Ising model on the hcp lattice, with J₁, J₁′, J₂, J₃ and J₅

The infinite hcp lattice consists of the integer points (x, y, z) with x − y ≡ 0 mod 3 for even z and x − y ≡ 1 mod 3 for odd z, with metric R² = x² + xy + y² + 2z². Each site has a spin σ = ±1, and H = Σ J σᵢσⱼ, counting each pair once, with couplings labelled by symmetry class.

class | R² | example | pairs per site
1 | 3 | (0,0,0) to (1,1,0), Δz = 0 | 3
1′ | 3 | (0,0,0) to (1,0,1), Δz = ±1 | 3
2 | 6 | (0,0,0) to (0,2,1) | 3
3 | 8 | (0,0,0) to (0,0,2) | 1
5 | 11 | (0,0,0) to (1,1,2) | 6

Bound the ground-state energy per site, E₀, for (J₁, J₁′, J₂, J₃, J₅) = (4, −2, −1, 1, −1), (3, 1, −1, −1, 1), (3, 1, 1, −1, −1) and (3, −2, 1, 1, −1).

With spatial averages C = ⟨σᵢσⱼ⟩, the energy per site is E = 3J₁C₁ + 3J₁′C₁′ + 3J₂C₂ + J₃C₃ + 6J₅C₅. An inequality that holds in every state of a small cluster can be averaged over all the cluster's symmetry images. That makes it a linear constraint on these moments in any configuration, periodic or not. Below, a, b, c, … are the values on a cluster's sites, in order, and brackets give the classes of their pairs. Each step adds a constraint that the last optimum violates, and minimizes E again. The steps were picked from a wider search, with the final certificate known.

For (4, −2, −1, 1, −1), E = 12C₁ − 6C₁′ − 3C₂ + C₃ − 6C₅. Term by term, E ≥ −28 at the moments (C₁, C₁′, C₂, C₃, C₅) = (−1, 1, 1, −1, 1).
On the equilateral triangle a (0,0,0), b (1,1,0), c (−1,2,0) [all pairs in class 1], ⟨(a+b+c)²⟩ = 3 + 6C₁ ≥ 1, as the sum is odd, so L₁ = 1 + 3C₁ ≥ 0. It was −2 at the last optimum; now linear programming gives E ≥ −20 at (−1/3, 1, 1, −1, 1).
On the triangle a (0,0,0), b (−1,2,0), c (1,1,2) [ab in class 1; ac, bc in 5], (a+b−c)² ≥ 1 gives L₂ = 1 + C₁ − 2C₅ ≥ 0. It was −4/3; now E ≥ −16 at (−1/3, 1, 1, −1, 1/3).
On (0,0,0), (1,1,0), (1,0,1) [ab in 1; ac, bc in 1′], (a+b−c)² ≥ 1 gives L₃ = 1 + C₁ − 2C₁′ ≥ 0. It was −4/3; now E ≥ −12 at (−1/3, 1/3, 1, −1, 1/3).
On (0,0,0), (0,2,1), (0,0,2) [ab, bc in 2; ac in 3], (a−b+c)² ≥ 1 gives L₄ = 1 − 2C₂ + C₃ ≥ 0. It was −2; now E ≥ −10 at (−1/3, 1/3, 1, 1, 1/3).
On (0,0,0), (1,1,0), (0,2,1) [ab in 1; bc in 1′; ac in 2], (a+b−c)² ≥ 1 gives L₅ = 1 + C₁ − C₁′ − C₂ ≥ 0. It was −2/3; now E ≥ −28/3 at (−1/3, 1/3, 1/3, −1/3, 1/3).
On a (0,0,0), b (1,0,1), c (−1,1,1), d (0,2,1), e (0,0,2) [bc, bd, cd in 1; ab, ac, be, ce in 1′; ad, de in 2; ae in 3], ⟨(b+c+d−a−e)²⟩ = 5 + 6C₁ − 8C₁′ − 4C₂ + 2C₃ ≥ 1, so L₆ = 2 + 3C₁ − 4C₁′ − 2C₂ + C₃ ≥ 0. It was −4/3; now E ≥ −8 at (−1/3, 1/3, 1/3, 1, 1/3).
On a (0,0,0), b (1,1,0), c (−1,2,0), d (0,0,2), e (1,1,2) [ab, ac, bc, de in 1; ad, be in 3; ae, bd, cd, ce in 5], ⟨(a+b+c−d−e)²⟩ = 5 + 8C₁ − 4C₃ − 8C₅ ≥ 1, so L₇ = 1 + 2C₁ − C₃ − 2C₅ ≥ 0. It was −4/3; now E ≥ −22/3 at (−1/3, 1/3, −1/3, −1/3, 1/3).
The certificate is E + 22/3 = (4/3)L₁ + (5/2)L₂ + (3/2)L₆ + (1/2)L₇, in which no term is negative. From above, a search of periodic cells suggests σ = −1 only where y + z ≡ 0 mod 3 (6-site cell). Per cell 12 of 18, 8 of 18, 8 of 18, 4 of 6 and 12 of 36 pairs are antiparallel, and the moments are (−1/3, 1/9, 1/9, −1/3, 1/3), so E₀ = −22/3.
Relative to the ordering energy (a uniformly random configuration’s energy minus this one’s), 22/3, the gap went 282%, 173%, 118%, 64%, 36%, 27%, 9.1%, 0, and dropping one constraint reopens it to 36% (L₁), 23% (L₂), 27% (L₆) or 9.1% (L₇). The simpler choice of σ = −1 only where 2x + 2y + z ≡ 0, 1 mod 4 (4-site cell) has moments (−1/3, 0, 0, −1, 1/3), so the certificate's nonzero term is L₇ = 2/3, and it lies (1/2)·(2/3) = 1/3 above the lower bound.

For (3, 1, −1, −1, 1), E = 9C₁ + 3C₁′ − 3C₂ − C₃ + 6C₅. With L₁ to L₇, E ≥ −16 at (−1/3, −1, 1, 1, −1).
On the sites of L₂, (a+b+c)² ≥ 1 gives L₈ = 1 + C₁ + 2C₅ ≥ 0. It was −4/3; now E ≥ −12 at (−1/3, −1, 1, 1, −1/3).
On the sites of L₅, (b+c−a)² ≥ 1 gives L₉ = 1 − C₁ + C₁′ − C₂ ≥ 0. It was −2/3; now E ≥ −10 at (−1/3, −1, 1/3, 1, −1/3).
The certificate is E + 10 = 3L₁ + 3L₈ + 3L₉ + (1 − C₃). Take σ = −1 only where x + y ≡ 0 mod 2 (4-site cell, B19 order). Per cell 8 of 12, 8 of 12, 0 of 12, 0 of 4 and 16 of 24 pairs are antiparallel, and the moments are (−1/3, −1/3, 1, 1, −1/3), so E₀ = −10.
Relative to the ordering energy, 10, the gap went 60%, 20%, 0, and dropping one constraint reopens it to 16% (L₁), 40% (L₈) or 20% (L₉). The simpler choice of σ = −1 only where z ≡ 1 mod 2 (2-site cell) has moments (1, −1, −1, 1, 1), so the certificate's nonzero terms are L₁ = 4 and L₈ = 4, and it lies 3·4 + 3·4 = 24 above the lower bound.

For (3, 1, 1, −1, −1), E = 9C₁ + 3C₁′ + 3C₂ − C₃ − 6C₅. With L₁ to L₉, E ≥ −32/3 at (−1/3, −1, −1, −1/3, 1/3).
On the sites of L₅, (a+b+c)² ≥ 1 gives L₁₀ = 1 + C₁ + C₁′ + C₂ ≥ 0. It was −4/3; now E ≥ −20/3 at (−1/3, −1, 1/3, −1/3, 1/3).
On a (0,0,0), b (1,1,0), c (−1,2,0), d (1,0,1), e (0,2,1) [ab, ac, bc, de in 1; ad, bd, be, ce in 1′; ae, cd in 2], ⟨(a+b+c+d+e)²⟩ = 5 + 8C₁ + 8C₁′ + 4C₂ ≥ 1, so L₁₁ = 1 + 2C₁ + 2C₁′ + C₂ ≥ 0. It was −4/3, but (−1/3, 1/3, −1, −1/3, 1/3) still reaches −20/3.
On the sites of L₄, (a+b+c)² ≥ 1 gives L₁₂ = 1 + 2C₂ + C₃ ≥ 0. It was −4/3; now E ≥ −17/3 at (−1/3, 0, −1/3, −1/3, 1/3).
On a (1,0,−1), b (0,2,−1), c (2,−1,0), d (0,0,0), e (1,1,0), f (−1,2,0), g (1,0,1), k (−1,1,1), l (2,1,1), m (0,2,1), o (0,0,2), p (1,1,2), add these lines, whose means follow the arrows:
  2(ab + cd + ce + de + gl + gm + lm + op) + df + ef + gk + km → 20C₁
  2(cg + dg + eg + el + em) + bf + dk + fm + ko − (ad + ae + be + go + gp + mp) − 2(ac + lp) → 4C₁′
  4cl + 2dm + af + ek + fg + kp − (bd + mo) → 8C₂
  −(ag + bm + do + ep) → −4C₃
  −(ak + am + bg + bk + dp + eo + fo + fp) − 2(al + bl + co + cp) → −16C₅
  2(cm + dl) − 2(bc + lo) → 0, in a further class 4, with R² = 9
Over 2¹² states the least sum is −12, so L₁₃ = 3 + 5C₁ + C₁′ + 2C₂ − C₃ − 4C₅ ≥ 0. It was −1/3; now E ≥ −16/3 at (−1/3, −1/9, −1/9, −1/3, 1/3).
The certificate is E + 16/3 = (1/3)L₁ + L₂ + L₁₁ + L₁₃. Take σ = −1 only where 2x − z ≡ 0, 1, 4 mod 6 (6-site cell). Per cell 12 of 18, 10 of 18, 10 of 18, 4 of 6 and 12 of 36 pairs are antiparallel, which matches the optimum, so E₀ = −16/3.
Relative to the ordering energy, 16/3, the gap went 100%, 25%, 25%, 6.3%, 0, and dropping one constraint reopens it to 3.1% (L₁), 7.8% (L₂), 25% (L₁₁) or 6.3% (L₁₃). For general couplings the multipliers are (3J₁ − 2J₁′ − 2J₂ + J₃ + 3J₅)/3 on L₁, J₁′ − 2J₂ + J₃ − 3J₅ on L₂, J₁′ − 2J₂ − J₃ on L₇, 2J₁′ − J₂ on L₁₁ and 2J₂ − J₁′ on L₁₃. Varying J₁′ alone, the proof holds for 1 ≤ J₁′ ≤ 3/2. Above 3/2 the structure is beaten by σ = −1 only where z ≡ 1 mod 2 (2-site cell), with moments (1, −1, −1, 1, 1).

For (3, −2, 1, 1, −1), E = 9C₁ − 6C₁′ + 3C₂ + C₃ − 6C₅. With L₁ to L₁₃, E ≥ −25/3 at (−1/3, 1/3, −1/3, −1/3, 1/3).
On the triangular bipyramid a (1,0,−1), b (2,−1,0), c (0,0,0), d (1,1,0), e (1,0,1) [bc, bd, cd in 1; ab, ac, ad, be, ce, de in 1′; ae in 3], ⟨(b+c+d−a−e)²⟩ = 5 + 6C₁ − 12C₁′ + 2C₃ ≥ 1, so L₁₄ = 2 + 3C₁ − 6C₁′ + C₃ ≥ 0. It was −4/3; now E ≥ −75/11 at (−1/3, 1/11, −3/11, −5/11, 1/3).
On a (2,−1,−2), b (0,0,−2), c (1,1,−2), d (1,0,−1), e (1,−2,0), f (2,−1,0), g (0,0,0), k (3,0,0), l (1,1,0), m (−1,2,0), o (1,0,1), p (2,−1,2), r (0,0,2), s (1,1,2), add:
  2(fg + fl + gl) + ab + ac + bc + ef + eg + fk + gm + kl + lm + pr + ps + rs → 18C₁
  −(ad + bd + cd + op + or + os) → −6C₁′
  2(de + dk + dm + eo + ko + mo) → 12C₂
  3do − (af + bg + cl + fp + gr + ls) → −3C₃
  −(ae + ag + ak + al + be + bf + bl + bm + cf + cg + ck + cm + ep + er + fr + fs + gp + gs + kp + ks + lp + lr + mr + ms) → −24C₅
Over 2¹⁴ states the least sum is −15, so L₁₅ = 5 + 6C₁ − 2C₁′ + 4C₂ − C₃ − 8C₅ ≥ 0. It was −16/33; now E ≥ −33/5 at (−1/3, 1/15, −1/5, −3/5, 1/3).
The certificate is E + 33/5 = (17/20)L₁ + (6/5)L₂ + (3/5)L₁₂ + (17/20)L₁₄ + (9/20)L₁₅. Take σ = −1 only where 2x − z ≡ 0, 1, 3, 4, 7 mod 10 (10-site cell). Per cell 20 of 30, 14 of 30, 18 of 30, 8 of 10 and 20 of 60 pairs are antiparallel, which matches the optimum, so E₀ = −33/5.
Relative to the ordering energy, 33/5, the gap went 26%, 3.3%, 0, and dropping one constraint reopens it to 3.5% (L₁), 6.1% (L₂), 6.1% (L₁₂), 11% (L₁₄) or 3.3% (L₁₅). As C₂ = −1/5 − (1/20)L₁ − (3/5)L₂ + (1/5)L₁₂ − (1/20)L₁₄ + (3/20)L₁₅, any configuration within ε of E₀ has −1/5 − (1/2)ε ≤ C₂ ≤ −1/5 + (1/3)ε.

The searches whose results were kept took 2 s.